Bose–Hubbard model on the honeycomb bilayer at filling 1

Each site of the infinite honeycomb bilayer (one layer directly above the other) holds any number of bosons, n = b†b. A site has 3 in-plane bonds and 1 interlayer bond.
H = −Σ_in-plane K_ij − Σ_interlayer K_ij + Σ u_i, with K_ij = b_i†b_j + h.c. and u = 6n(n − 1).
Bound e, the lowest energy per site at mean density ⟨n⟩ = 1.

Bounds and percentage ranges are rounded outwards (lower ends down, upper ends up). Gaps and other percentages come from the printed numbers.

Anderson's bound writes H as a sum of overlapping cluster Hamiltonians h, each at least its lowest level. Single bonds need no chemical potential here. Each h conserves N = Σ n, so small N can be diagonalized (levels at or near the minimum are rounded down, to certified floors). For the tail of large N, h is bounded by a sum of one-site floors, since ±K_ij ≤ n_i + n_j.
An in-plane bond has h = −K₁₂ + ¼(u₁ + u₂). On |1, 1⟩, |2, 0⟩ (symmetrized) it is [0, −2; −2, 3]. For N = 0…2 the lowest levels are 0, −1.0001, −1.0001. For whole n the floor is 1.5n² − 2.5n ≥ 2n − 3 on each end, so h ≥ 2N − 6, which is at least 0 from N = 3 on.
An interlayer bond has the same h as an in-plane bond.
So e ≥ 3/2 × (−1.0001) + 1/2 × (−1.0001) ≥ −2.001.

For the star of bonds around a site, let h be 0.63u − 2.46n at the centre, plus the mean of 0.28u − 0.32n − 1.5K over its 3 in-plane neighbours, plus 0.09u − 0.11n − 0.5K for its interlayer neighbour. For N = 0…9 the lowest levels are 0, −2.828, −3.47, −3.898, −4.133, −4.147, −3.808, −3.194, −2.338, −1.23. For whole n the floor is 3.78n² − 8.24n ≥ n − 5.46 on the centre, 0.56n² − (7/6)n ≥ n − 157/75 on each of 3 tips and 0.54n² − 1.15n ≥ n − 2.14 on one tip, so h ≥ N − 13.88, which is at least −3.88 from N = 10 on. The stars add up to H with u replaced by u − 2.89n, so e ≥ 2.89 − 4.147 ≥ −1.257.

Trial states bound e from above. The best Gutzwiller product of one-site states that was found has probabilities P(0), P(1), … ≈ 0.142, 0.721, 0.133, 0.004, <0.001, … with |⟨b⟩| = 0.80. From its unrounded amplitudes, on-site energy 1.7544 and hopping −2.5596 give e ≤ −0.805. Products of clusters of 2 sites, holding all the interlayer bonds, give −0.838. Those of 4 sites, holding 1/3 of the in-plane bonds and all the interlayer bonds, give −0.877.

In the table, a cluster's bonds first have equal weights within a class, each with its share of its ends. Then each u, n and bond gets its own weight. The chemical potential is optimized for every entry. Sectors up to the listed N are certified one by one, on symmetric states, which hold the lowest level by Perron–Frobenius. A double star is a bond and every bond that touches it. 'With all neighbours' adds every adjacent site, and all bonds among them. Gaps from the reweighted bounds to −0.877 are relative to T = 2.56, the size of the hopping energy in the cluster product.
clusters | sites | N ≤ | states in the largest sector | e ≥ (equal) | e ≥ (reweighted) | gap | seconds
bonds | 2, 2 | 24 | 13 | −2.001 | −2.001 | 44% | 0.2
4-rings | 4 | 8 | 45 | −1.536 | −1.536 | 26% | 0.06
stars | 5 | 9 | 189 | −1.290 | −1.257 | 15% | 0.4
two 4-rings on one bond | 6 | 11 | 1120 | −1.306 | −1.263 | 15% | 0.7
double stars | 8, 8 | 17 | 58773 | −1.199 | −1.144 | 10% | 37
bonds with all neighbours | 8, 8 | 17 | 58773 | −1.199 | −1.141 | 10% | 32

Once averaged over the lattice's symmetries, a state has the same ⟨n⟩, ⟨u⟩ and ⟨K⟩ throughout each class, and reweighting exploits that. The optimum of the equally weighted bonds with all neighbours has these uncertified averages:
part | averages | its best share of the class's u or K
α: 2 sites of degree 4 | ⟨n⟩ = 1.00, ⟨u⟩ = 1.50 | 0.49
β: 4 sites of degree 1 | ⟨n⟩ = 1.00, ⟨u⟩ = 1.12 | 0.12
γ: 2 sites of degree 2 | ⟨n⟩ = 1.00, ⟨u⟩ = 1.34 | 0.09
1 in-plane bond α–α | ⟨K⟩ = 1.17 | 0.26
4 in-plane bonds α–β | ⟨K⟩ = 1.32 | 0.43
2 interlayer bonds α–γ | ⟨K⟩ = 1.15 | 0.64
1 in-plane bond γ–γ | ⟨K⟩ = 1.44 | 0.03
δ: 2 sites of degree 4 | ⟨n⟩ = 1.00, ⟨u⟩ = 1.53 | 0.20
ε: 6 sites of degree 2 | ⟨n⟩ = 1.00, ⟨u⟩ = 1.31 | 0.10
1 interlayer bond δ–δ | ⟨K⟩ = 1.18 | 0.29
6 in-plane bonds δ–ε | ⟨K⟩ = 1.30 | 0.28
3 interlayer bonds ε–ε | ⟨K⟩ = 1.31 | 0.07
After reweighting, ⟨u⟩ = 1.47 on sites, ⟨K⟩ = 1.31 on in-plane bonds and ⟨K⟩ = 1.29 on interlayer bonds. Leaving the weights of n, of u or of the bonds unoptimized gives −1.165, −1.190 or −1.188. With all weights free, also making equivalent sites agree on every P(n) up to n = 4 adds nothing visible. Thus −1.141 ≤ e ≤ −0.877, and the Gutzwiller bound is too high by 2.8% to 14% of T.

With the hopping scaled by s, using reweighted stars:
s | e ≥ | Gutzwiller e ≤ | its largest |⟨b⟩|
1/4 | −0.051 | 0.000 | 0
1/2 | −0.250 | 0.000 | 0
3/4 | −0.657 | −0.248 | 0.67
5/4 | −1.985 | −1.498 | 0.86
3/2 | −2.787 | −2.267 | 0.89
2 | −4.513 | −3.934 | 0.93
As e is concave in s, the true hopping energy at s = 1 is at least (−4.513 + 0.877)/1 = −3.636 and at most (−0.877 + 0.25)/0.5 = −1.254.